A sum of squares for two coupled anharmonic coordinates

(a) A particle in two dimensions has H = −∇² + V with V = x⁴/2 − x²y²/4 + 9y⁴ (ħ²/2m = 1). E₀ is its lowest energy. Enclose E₀ between a sum of squares and a Gaussian.
(b) As in (a), with V = x⁴/2 − x²y²/2 + 9y⁴.

Bounds are rounded outwards (lower ones down, upper ones up). Gaps and percentages come from the rounded numbers as printed.

(a) For any real vector field W, H = ΣAᵢ†Aᵢ + U with Aᵢ = ∂ᵢ + Wᵢ and U = V + div W − |W|². So E₀ ≥ min U.

W = (x, y) has div W = 2 and |W|² = x² + y², so
  U = x⁴/2 − x²y²/4 + 9y⁴ − x² − y² + 2
    = (1/2)(x² − y²/4 − 1)² + (287/32)(y² − 20/287)² + 418/287
and E₀ ≥ 418/287 > 1.45.

W = (2x/3, 2y) has div W = 8/3 and |W|² = 4x²/9 + 4y², so
  U = x⁴/2 − x²y²/4 + 9y⁴ − 4x²/9 − 4y² + 8/3
    = (1/2)(x² − y²/4 − 4/9)² + (287/32)(y² − 592/2583)² + 5416/2583
and E₀ ≥ 5416/2583 > 2.09.

Upper bound. Let ψ² be Gaussian with variances (α, β) and mean 0, so that its kinetic energy is 1/(4α) + 1/(4β). Here ⟨V⟩ = 3α²/2 − αβ/4 + 27β². With α = 1/2 and β = 1/6, E₀ ≤ (1/2 + 3/2) + (3/8 − 1/48 + 3/4) = 149/48 < 3.11.

So 2.09 ≤ E₀ ≤ 3.11, a gap of 34% of the zero-point energy. Numerically (uncertified) E₀ ≈ 3.027. On the same scale the lower bounds 1.45 and 2.09 miss it by 52% and 31%, and the upper by 2.7%.

(b) W = (x, y) has div W = 2 and |W|² = x² + y², so
  U = x⁴/2 − x²y²/2 + 9y⁴ − x² − y² + 2
    = (1/2)(x² − y²/2 − 1)² + (71/8)(y² − 6/71)² + 102/71
and E₀ ≥ 102/71 > 1.43.

W = (x/2, 2y) has div W = 5/2 and |W|² = x²/4 + 4y², so
  U = x⁴/2 − x²y²/2 + 9y⁴ − x²/4 − 4y² + 5/2
    = (1/2)(x² − y²/2 − 1/4)² + (71/8)(y² − 33/142)² + 565/284
and E₀ ≥ 565/284 > 1.98.

Upper bound. Here ⟨V⟩ = 3α²/2 − αβ/2 + 27β². With α = 1/2 and β = 1/6, E₀ ≤ (1/2 + 3/2) + (3/8 − 1/24 + 3/4) = 37/12 < 3.09.

So 1.98 ≤ E₀ ≤ 3.09, a gap of 37% of the zero-point energy. Numerically (uncertified) E₀ ≈ 3.007. On the same scale the lower bounds 1.43 and 1.98 miss it by 52% and 34%, and the upper by 2.8%.